The order of levels in a linear-plus-quadratic potential in three dimensions

(a) A particle in three dimensions has H = −∇² + V with V = 2r² − r/2 (ħ²/2m = 1). Let E(n, ℓ) be the level with n radial nodes and angular momentum ℓ ≥ 0. Place E(1, 0) among the nodeless levels E(0, ℓ).
(b) As in (a), with V = 2r² − 4r.

Bounds are rounded outwards (lower ones down, upper ones up). Percentages come from the rounded numbers as printed.

(a) Sector ℓ = 0. Here ∇²ψ = ψ″ + 2ψ′/r, with weight r². The harmonic potential V₀ = 729r²/400 has levels eₙ = (27/20)(4n + 3). Since
  V − V₀ + 25/71 = 71r²/400 − r/2 + 25/71 = (71/400)(r − 100/71)² ≥ 0
min–max gives E(1, 0) ≥ 189/20 − 25/71 = 12919/1420.

Take φ = r² e^(−3r) and the orthogonal χ = (r − 7/6)φ. Matrix elements are taken as (g, Hh) = ∫(g′h′ + Vgh). Averaging over the normalized φ², ⟨rⁿ⁺¹⟩/⟨rⁿ⟩ = (n + 7)/6, so ⟨1/r²⟩ = 6/5, ⟨1/r⟩ = 1, ⟨r⟩ = 7/6, ⟨r²⟩ = 14/9, ⟨r³⟩ = 7/3 and ⟨r⁴⟩ = 35/9. Then
  (φ, Hφ) = ⟨2r² − r/2 + 9 − 12/r + 4/r²⟩ = 28/9 − 7/12 + 9 − 12 + 24/5 = 779/180
  (φ, Hχ) = ⟨2r³ − 17r²/6 + 115r/12 − 51/2 + 20/r − 14/(3r²)⟩ = 14/3 − 119/27 + 805/72 − 51/2 + 20 − 28/5 = 367/1080
  (χ, Hχ) = ⟨2r⁴ − 31r³/6 + 116r²/9 − 2857r/72 + 225/4 − 91/(3r) + 49/(9r²)⟩ = 70/9 − 217/18 + 1624/81 − 19999/432 + 225/4 − 91/3 + 98/15 = 12491/6480
  ‖χ‖² = ⟨r² − 7r/3 + 49/36⟩ = 14/9 − 49/18 + 49/36 = 7/36
The Ritz values solve (E − 779/180)(E − 12491/1260) = 134689/226800, so E(0, 0) ≤ 2243/315 − √((391/140)² + 134689/226800) < 4.23 and E(1, 0) ≤ 2243/315 + √((391/140)² + 134689/226800) < 10.02.

Sector ℓ = 1, where ψ = rf(r) times a harmonic and the weight is r⁴. The state f = e^(−a²r²/2) has ⟨rⁿ⁺²⟩/⟨rⁿ⟩ = (n + 5)/(2a²) and ⟨r⟩ = 8/(3√π·a), and kinetic energy 5a²/2. So ⟨H⟩ = 5a²/2 + 5/a² − 4/(3√π·a), which has a minimum near a = 1.16, and a = 6/5 gives E(0, 1) ≤ 18/5 + 125/36 − 10/(9√π) < 6.45.

Sector ℓ = 3, where ψ = r³f(r) times a harmonic and the weight is r⁸. Here H ≥ inf U with U = V + div W − W² and div W = W′ + 8W/r. For W = 34r/25,
  div W = 306/25 and W² = 1156r²/625
  U = 94r²/625 − r/2 + 306/25
  U − 532/45 = 94r²/625 − r/2 + 94/225 = (94/625)(r − 5/3)² + r/750 ≥ 0
so E(0, 3) ≥ 532/45 > 11.82.

So E(0, 1) < E(1, 0) < E(0, 3), with 9.09 ≤ E(1, 0) ≤ 10.02, a width of 17% of its numerical height above E(0, 0). These bounds don't place E(0, 2). Numerically (uncertified), E(1, 0) ≈ 9.182, E(0, 0) ≈ 3.761, E(0, 1) ≈ 6.431, E(0, 2) ≈ 9.133 and E(0, 3) ≈ 11.853.

(b) Sector ℓ = 0. Here ∇²ψ = ψ″ + 2ψ′/r, with weight r². The harmonic potential V₀ = r² has levels eₙ = 4n + 3. Since
  V − V₀ + 4 = r² − 4r + 4 = (r − 2)² ≥ 0
min–max gives E(1, 0) ≥ 7 − 4 = 3.

Take φ = r³ e^(−3r) and the orthogonal χ = (r − 3/2)φ. Averaging over the normalized φ², ⟨rⁿ⁺¹⟩/⟨rⁿ⟩ = (n + 9)/6, so ⟨1/r²⟩ = 9/14, ⟨1/r⟩ = 3/4, ⟨r⟩ = 3/2, ⟨r²⟩ = 5/2, ⟨r³⟩ = 55/12 and ⟨r⁴⟩ = 55/6. Then
  (φ, Hφ) = ⟨2r² − 4r + 9 − 18/r + 9/r²⟩ = 5 − 6 + 9 − 27/2 + 81/14 = 2/7
  (φ, Hχ) = ⟨2r³ − 7r² + 15r − 69/2 + 39/r − 27/(2r²)⟩ = 55/6 − 35/2 + 45/2 − 69/2 + 117/4 − 243/28 = 5/21
  (χ, Hχ) = ⟨2r⁴ − 10r³ + 51r²/2 − 60r + 397/4 − 153/(2r) + 81/(4r²)⟩ = 55/3 − 275/6 + 255/4 − 90 + 397/4 − 459/8 + 729/56 = 8/7
  ‖χ‖² = ⟨r² − 3r + 9/4⟩ = 5/2 − 9/2 + 9/4 = 1/4
The Ritz values solve (E − 2/7)(E − 32/7) = 100/441, so E(0, 0) ≤ 17/7 − √((15/7)² + 100/441) = 17/7 − 5√85/21 < 0.24 and E(1, 0) ≤ 17/7 + √((15/7)² + 100/441) = 17/7 + 5√85/21 < 4.63.

Sector ℓ = 1, where ψ = rf(r) times a harmonic and the weight is r⁴. The state f = e^(−a²r²/2) has ⟨rⁿ⁺²⟩/⟨rⁿ⟩ = (n + 5)/(2a²) and ⟨r⟩ = 8/(3√π·a), and kinetic energy 5a²/2. So ⟨H⟩ = 5a²/2 + 5/a² − 32/(3√π·a), which has a minimum near a = 0.959, and a = 1 gives E(0, 1) ≤ 5/2 + 5 − 32/(3√π) = 15/2 − 32/(3√π) < 1.49.

Sector ℓ = 3, where ψ = r³f(r) times a harmonic and the weight is r⁸. Here H ≥ inf U with U = V + div W − W² and div W = W′ + 8W/r. For W = r,
  div W = 9 and W² = r²
  U = r² − 4r + 9
  U − 5 = r² − 4r + 4 = (r − 2)² ≥ 0
so E(0, 3) ≥ 5.

So E(0, 1) < E(1, 0) < E(0, 3), with 3.00 ≤ E(1, 0) ≤ 4.63, a width of 42% of its numerical height above E(0, 0). These bounds don't place E(0, 2). Numerically (uncertified), E(1, 0) ≈ 3.757, E(0, 0) ≈ −0.130, E(0, 1) ≈ 1.441, E(0, 2) ≈ 3.264 and E(0, 3) ≈ 5.231.